Density-matrix bounds for SbH₂ as H1–Sb–H2 bends, (7e, 6o)

The model geometry is C2v, with these bond lengths in Å: each Sb–H 1.72. Angle: H1–Sb–H2 90°. From there the angle H1–Sb–H2 is set to θ = 75°, 90°, 105°, 120°, 135°, 150°, 165° and 180°. At each point H is the Coulomb Hamiltonian of 7 electrons in the 6 natural orbitals of a ²B₁ CASSCF/def2-SVP (core potential on Sb) solution, with 9 inner orbitals (4 a₁, 1 a₂, 2 b₁, 2 b₂) kept full. This finite model is defined by its integrals in double precision, and its lower bounds say nothing about the continuum.

Orbitals at 90° (C2v labels; main atomic weights):
1 (a₁): on Sb; Sb 5s 86%
2 (a₁): σ(Sb–H); Sb 5p 55%, H 1s 44%
3 (b₂): σ(Sb–H); H 1s 56%, Sb 5p 42%
4 (b₁): Sb 5pπ
5 (b₂): σ*(Sb–H); Sb 5p 55%, H 1s 43%
6 (a₁): σ*(Sb–H); H 1s 47%, Sb 5p 38%

E(θ) is H's lowest doublet eigenvalue, in millihartree (mEh) from −240.389 hartree. The correlation energy will mean its depth below Φ, the high-spin determinant of these orbitals with most weight in that state. How do the lower bounds hold up along this path, and what do they prove about its shape?

Energy bounds are rounded outwards (lower ones down, upper ones up). The gaps and percentages that follow come from the printed numbers.

⟨H⟩ is linear in the one- and two-electron density matrices (the moments), so its minimum under conditions that every state obeys is a lower bound, here certified in interval arithmetic. The minimizing moments are called the optimum. With annihilators a, occupations n = a†a and their total N, ⟨B†B⟩ ≥ 0 for any linear combination B of monomials aa (D), a†a† (Q) or a†a (G). For aaa (T1) or a†aa (T2), the three-electron terms cancel in ⟨B†B + BB†⟩ ≥ 0. With S_z = S = 1/2, the sum rules are ⟨X(N↑ − 4)⟩ = ⟨X(N↓ − 3)⟩ = ⟨XS₊⟩ = 0 for X = 1 or a†a.

Full CI gives the trial state Ψ (²B₁), which is numerically exact, so the gaps below are the lower bounds' own slack.
θ | natural occupations | weight of Φ | correlation energy | E ≤
75° | 2.00 1.97 1.95 1.00 0.05 0.03 | 0.96 | 40.6 | −33.162
90° | 2.00 1.97 1.96 1.00 0.04 0.04 | 0.96 | 38.8 | −39.192
105° | 2.00 1.97 1.96 1.00 0.04 0.04 | 0.96 | 38.9 | −35.171
120° | 2.00 1.96 1.96 1.00 0.05 0.03 | 0.96 | 40.6 | −21.948
135° | 2.00 1.96 1.95 1.00 0.06 0.03 | 0.95 | 43.6 | −0.419
150° | 2.00 1.95 1.94 1.00 0.09 0.03 | 0.94 | 48.2 | 28.228
165° | 2.00 1.94 1.90 1.00 0.13 0.03 | 0.91 | 54.4 | 61.881
180° | 2.00 1.93 1.77 1.00 0.27 0.03 | 0.81 | 60.4 | 94.763

Lower bounds, with each gap as a share of the correlation energy:
θ | DQ | DQG | DQG+T1 | DQG+T1+T2
75° | −56.6 (58%) | −35.118 (4.8%) | −33.792 (1.6%) | −33.169 (0.017%)
90° | −58.80 (51%) | −41.018 (4.7%) | −39.725 (1.4%) | −39.198 (0.015%)
105° | −60.4 (65%) | −37.18 (5.2%) | −35.806 (1.6%) | −35.178 (0.018%)
120° | −51.3 (72%) | −24.24 (5.6%) | −22.673 (1.8%) | −21.956 (0.020%)
135° | −32.7 (74%) | −3.05 (6.0%) | −1.241 (1.9%) | −0.430 (0.025%)
150° | −6.2 (71%) | 25.31 (6.1%) | 27.312 (1.9%) | 28.213 (0.031%)
165° | 26.0 (66%) | 58.59 (6.0%) | 60.775 (2.0%) | 61.850 (0.057%)
180° | 51.9 (71%) | 90.06 (7.8%) | 93.007 (2.9%) | 94.693 (0.12%)
mean seconds | 0.1 | 0.2 | 0.3 | 1.7

Next is the DQG optimum, uncertified. An eigenvalue is the least value of a condition's mean square over B with coefficients of norm 1 (– if above −10⁻⁵).
θ | DQG gap | largest difference from Ψ's occupations | T1 eigenvalue | T2 eigenvalue | gap closed by T1
75° | 1.956 | 0.0041 | −0.0025 | −0.0056 | 68%
90° | 1.826 | 0.0040 | −0.0026 | −0.0049 | 71%
105° | 2.009 | 0.0041 | −0.0042 | −0.0050 | 68%
120° | 2.292 | 0.0059 | −0.0050 | −0.0062 | 68%
135° | 2.631 | 0.0080 | −0.0052 | −0.0076 | 69%
150° | 2.918 | 0.010 | −0.0052 | −0.0078 | 69%
165° | 3.291 | 0.015 | −0.0062 | −0.0084 | 66%
180° | 4.703 | 0.044 | −0.010 | −0.011 | 63%

At 90°, Ψ has the leading weights |222100⟩ 0.960, |211111⟩ 0.016, |220120⟩ 0.0071 (digits are occupations of that point's natural orbitals, in order). The DQG optimum violates T2, for example on orbitals 3 [σ(Sb–H)] and 4 [Sb 5pπ]. For B = a†₃↑a₄↓a₄↑ (braces are anticommutators), {B†, B} = (1−n₃↑)n₄↑n₄↓ + n₃↑(1−n₄↑)(1−n₄↓) = n₃↑ − n₃↑n₄↑ − n₃↑n₄↓ + n₄↑n₄↓ has the rounded mean 0.0000 in Ψ, but −0.0015 in that optimum. Alone, this inequality gives E ≥ −41.006, closing 0.7% of the gap.

That optimum also violates T1, for example on orbitals 2 [σ(Sb–H)] and 4 [Sb 5pπ]. For B = a₄↓a₄↑a₂↓, {B†, B} = n₂↓n₄↑n₄↓ + (1−n₂↓)(1−n₄↑)(1−n₄↓) = 1 − n₂↓ − n₄↑ − n₄↓ + n₂↓n₄↑ + n₂↓n₄↓ + n₄↑n₄↓ has the rounded mean 0.0000 in Ψ, but −0.0013 in that optimum. Alone, this inequality gives E ≥ −41.010, closing 0.4% of the gap.

At 180°, where the DQG gap is largest in mEh, Ψ has the leading weights |222100⟩ 0.814, |220120⟩ 0.070, |221110⟩ 0.068. The DQG optimum violates T1, for example on orbitals 1 [σ(Sb–H)], 3 [nonbonding] and 4 [Sb 5pπ]. Take B₁ = a₄↓a₄↑a₁↓ and B₂ = a₄↓a₄↑a₃↓.
rounded mean of | Ψ | DQG
{B₁†, B₁} = n₁↓n₄↑n₄↓ + (1−n₁↓)(1−n₄↑)(1−n₄↓) = 1 − n₁↓ − n₄↑ − n₄↓ + n₁↓n₄↑ + n₁↓n₄↓ + n₄↑n₄↓ | 0.000 | 0.011
{B₂†, B₂} = n₃↓n₄↑n₄↓ + (1−n₃↓)(1−n₄↑)(1−n₄↓) | 0.000 | −0.001
{B₁†, B₂} = [n₄↑n₄↓ − (1−n₄↑)(1−n₄↓)]a†₁↓a₃↓ = −(1 − n₄↑ − n₄↓)a†₁↓a₃↓ | 0.000 | −0.011
The last column's −0.001 for B₂ is already impossible, and the cross term makes it worse. For B = B₁ + B₂, ⟨B†B + BB†⟩ = 0.011 − 0.001 − 2×0.011 = −0.012, against 0.000 in Ψ. Alone, this 2×2 block gives E ≥ 90.25, closing 4.0% of the gap.

That optimum also violates T2, for example on orbitals 2 [σ(Sb–H)], 4 [Sb 5pπ] and 6 [σ*(Sb–H)]. Take B₁ = a†₄↑a₂↓a₂↑ and B₂ = a†₄↓a₆↓a₂↓.
rounded mean of | Ψ | DQG
{B₁†, B₁} = n₂↑n₂↓(1−n₄↑) + (1−n₂↑)(1−n₂↓)n₄↑ = n₄↑ + n₂↑n₂↓ − n₂↑n₄↑ − n₂↓n₄↑ | 0.066 | 0.073
{B₂†, B₂} = n₂↓(1−n₄↓)n₆↓ + (1−n₂↓)n₄↓(1−n₆↓) | 0.011 | 0.005
{B₁†, B₂} = −[n₂↓ + (1−n₂↓)]a†₂↑a†₄↓a₆↓a₄↑ = −a†₂↑a†₄↓a₆↓a₄↑ | 0.022 | 0.025
In the last column the cross term's size exceeds the Cauchy–Schwarz limit √(0.073×0.005) = 0.019. For B = B₁ − 3B₂, ⟨B†B + BB†⟩ = 0.073 + 9×0.005 − 6×0.025 = −0.032, against 0.033 in Ψ. Alone, this 2×2 block gives E ≥ 90.10, closing 0.9% of the gap.

One point's lower bound and another's upper bound enclose E(180°) − E(90°), which the trial energies put at 133.955.
conditions | at least | at most | width over that
DQG | 90.06 − (−39.192) = 129.252 | 94.763 − (−41.018) = 135.781 | 4.9%
DQG+T1 | 93.007 − (−39.192) = 132.199 | 94.763 − (−39.725) = 134.488 | 1.7%
DQG+T1+T2 | 94.693 − (−39.192) = 133.885 | 94.763 − (−39.198) = 133.961 | 0.057%
DQG proves that 90° is the lowest of these points in this orbital space, whereas DQ cannot rule out 75°, 105° or 120°.